Moment hierarchy for the spin-1/2 Heisenberg model on the square-octagon lattice, J = (0.6, 1)

Spins 1/2 sit on the infinite square-octagon lattice (4.8²). Its 2D cell has four sites (A1 to A4), and A4(0,−1) is A4 shifted by (0,−1) cells. Each cell's six bonds form two symmetry classes:
class 1, J₁ = 0.6: A1–A2, A1–A3, A2–A4, A3–A4 (making squares)
class 2, J₂ = 1: A1–A4(0,−1), A2–A3(1,0) (making dimers)
H = Σ J Sᵢ·Sⱼ counts each bond once, with ħ = 1. Bound the ground-state energy per site, e.

Bounds and proved ranges are rounded outwards (lower ends down, upper ends up), and a tiny safety margin can shift even round values. Gaps and percentages come from the printed numbers.

Let c₁, c₂ be the means of ⟨S·S⟩ over each class. Then e = 0.6 c₁ + 0.5 c₂. Squares give a first bound. Their four-spin terms cancel by S×S = iS, and an unbonded pair is given its extreme S·S.
Let S be A1's spin, and L₁ the sum over A2, A3 and L₂ the spin of A4(0,−1). For U = −1.8 S − 0.3 L₁ − 0.5 L₂ + iS×(0.5 L₁ + L₂) and V = 0.9 + S·(0.5 L₁ + L₂),
  0 ≤ U†·U + V² = 3.24 + 3.23 S·L₁ + 5.2 S·L₂ + 0.2775 L₁² + 1.05 L₁·L₂ + L₂².
On average S·L₁ = 2c₁, S·L₂ = c₂, L₁² ≤ 2, L₁·L₂ ≤ 0.5 and L₂² = 0.75, so 6.46 c₁ + 5.2 c₂ ≥ −5.07.
Multiplying by 0.09288 gives e ≥ −0.47091 + R, with the remainder R = −0.000005 c₁ + 0.01703 c₂ (rounded away from zero). Since c₁ ≤ 1/4 and c₂ ≥ −3/4, R ≥ −0.01278. So e ≥ −0.4837.

Any state bounds e from above. These repeat a unit along the given cell vectors, perhaps with commuting or disjoint gates on top, so that interval arithmetic can evaluate them on the infinite lattice.
optimized unit | repeated by | e ≤
eight unentangled spins | (1,1) (1,−1) | −0.275 + 10⁻⁶
eight spins with 12 commuting gates exp(−iθSᶻSᶻ), one a bond, in local axes | (1,1) (1,−1) | −0.3991
one 16-site cluster | (2,0) (0,2) | −0.4039
one 16-site cluster joined by two 4-site gates | (2,−2) (1,1) | −0.4139

The matrix ⟨P†Q⟩ over any list of operators is positive semidefinite in every state. A ground state averaged over symmetries keeps its energy, so entries can be equated under translations and 8 point operations, and many vanish or coincide by spin symmetries and time reversal. Optimizing over the remaining entries, or moments, is a semidefinite program, whose dual certificate is verified in interval arithmetic. The list is centred on A1, with 1 included, and reach is the sum of an operator's sites' distances from the centre, in bonds. For example, with A1, A2, A4(0,−1) as sites 0 to 2, the matrix's real part, summed over components, includes
P \ Q | S₀ | S₁ | S₂ | iS₀×S₁ | iS₀×S₂
S₀ | 3/4 | c₁ | c₂ | −c₁ | −c₂
S₁ | c₁ | 3/4 | ⟨S₁·S₂⟩ | c₁ | 0
S₂ | c₂ | ⟨S₁·S₂⟩ | 3/4 | 0 | c₂
iS₀×S₁ | −c₁ | c₁ | 0 | 3/8 − (1/2)c₁ | (1/2)⟨S₁·S₂⟩
iS₀×S₂ | −c₂ | 0 | c₂ | (1/2)⟨S₁·S₂⟩ | 3/8 − (1/2)c₂

rung | operators added (how many) | moments | e ≥ | relative gap to −0.4139 | uncertified c₁, c₂ | seconds
1 | Sᵢ to reach 1 (4) | 4 | −0.8251 | 99% | −0.750, −0.750 | <0.1
2 | Sᵢ to reach 8 (97) | 128 | −0.8251 | 99% | −0.750, −0.750 | <0.1
3 | Sᵢ·Sⱼ on bonds to reach 7 (33) | 183 | −0.5774 | 40% | −0.509, −0.543 | 0.2
4 | Sᵢ×Sⱼ on bonds to reach 11 (72) | 434 | −0.4464 | 7.9% | −0.300, −0.533 | 0.5
5 | rank-2 SᵢSⱼ on bonds to reach 7 (33) | 434 | −0.4464 | 7.9% | −0.300, −0.533 | 0.5
6 | products of spins two steps apart to reach 4 (60) | 915 | −0.4406 | 6.5% | −0.296, −0.526 | 1
7 | three-spin products to reach 4 (40) | 1399 | −0.4330 | 4.6% | −0.268, −0.544 | 3
8 | Sᵢ·Sⱼ on bonds to reach 15 (129); Sᵢ×Sⱼ on bonds to reach 15 (129); rank-2 SᵢSⱼ on bonds to reach 15 (129); products of spins two steps apart to reach 12 (420); three-spin products to reach 10 (192) | 5796 | −0.4313 | 4.2% | −0.262, −0.548 | 120
Rank 2 is the symmetric traceless part of the tensor product, and pairs two steps apart get all three products. Three-spin products live on connected triples, as Sᵢ(Sⱼ·Sₖ) and Sᵢ·(Sⱼ×Sₖ). The levels of a two-arm star require 2c₁ ≥ −1, but rungs 1, 2 and 3 have −1.500, −1.500 and −1.018. Rung 4 has −0.600.

Starting from rung 7's −0.4330, each group of operators is either dropped or extended by one shell, and the extensions' gains were used to choose rung 8:
operators | e ≥ if dropped | next reach (how many) | moments | e ≥ if extended
Sᵢ | −0.4371 | not run | – | –
Sᵢ·Sⱼ on bonds | −0.4331 | 9 (51) | 1463 | −0.4330
Sᵢ×Sⱼ on bonds | −0.4396 | 13 (99) | 1571 | −0.4328
rank-2 SᵢSⱼ on bonds | −0.4330 | 9 (51) | 1463 | −0.4330
products of spins two steps apart | −0.4347 | 6 (120) | 1683 | −0.4326
three-spin products | −0.4406 | 5 (52) | 1532 | −0.4329
Dropping three-spin products costs most, 0.0076 or 40% of that rung's gap. Of the extensions that were run, that of products of spins two steps apart gains most, 0.0004 or 2.1% of that rung's gap. Adding Sᵢ·Sⱼ on bonds gained 0.2477 at first, but only 0.0001 of that is lost by dropping them now.

Rung 8 raises the −0.4837 worked out above to −0.4313, with a separate certificate that isn't printed. So −0.4313 ≤ e ≤ −0.4139, which is 0.1389 to 0.1563 below the unentangled state's −0.275. Quantum Monte Carlo on 1024 sites at temperature 1/40 gives an uncertified −0.4212 ± 0.0001, 58% of the way from the lower bound to the upper. Minimizing and maximizing a mean under rung 7 and e ≤ −0.4139 bounds it too.
symmetry-averaged mean | rung 8, uncertified | best trial state | proved range
c₁ | −0.262 | −0.234 | −0.395 to −0.102
c₂ | −0.548 | −0.547 | −0.705 to −0.354
S·S on A1–A4 (2 steps) | 0.151 | not run | −0.008 to 0.235
S·S on A1–A2(−1,0) (2 steps) | 0.163 | not run | 0.078 to 0.219
S·S on A1–A1(1,0) (3 steps) | −0.131 | not run | −0.270 to 0.041
S·S on A1–A1(0,1) (3 steps) | −0.130 | not run | −0.269 to 0.031
S·S on A1–A4(1,−1) (4 steps) | 0.123 | not run | not run

At other values of J₁, rung 7 and a state with commuting gates, its repeating unit and angles chosen afresh for each row, give these bounds, beside the rung's uncertified means:
J₁ | e ≥ | e ≤ | relative gap | c₁ | c₂ | S·S on A1–A4
0 | −0.3751 | −0.3749 | 0.053% | 0.00 | −0.75 | −0.0001
0.2 | −0.3790 | −0.3749 | 1.1% | −0.04 | −0.74 | 0.01
0.4 | −0.3935 | −0.3749 | 5.0% | −0.12 | −0.69 | 0.05
0.8 | −0.4960 | −0.4533 | 9.4% | −0.35 | −0.43 | 0.20
1 | −0.5716 | −0.5191 | 10% | −0.40 | −0.34 | 0.22
1.4 | −0.7431 | −0.6649 | 12% | −0.45 | −0.23 | 0.24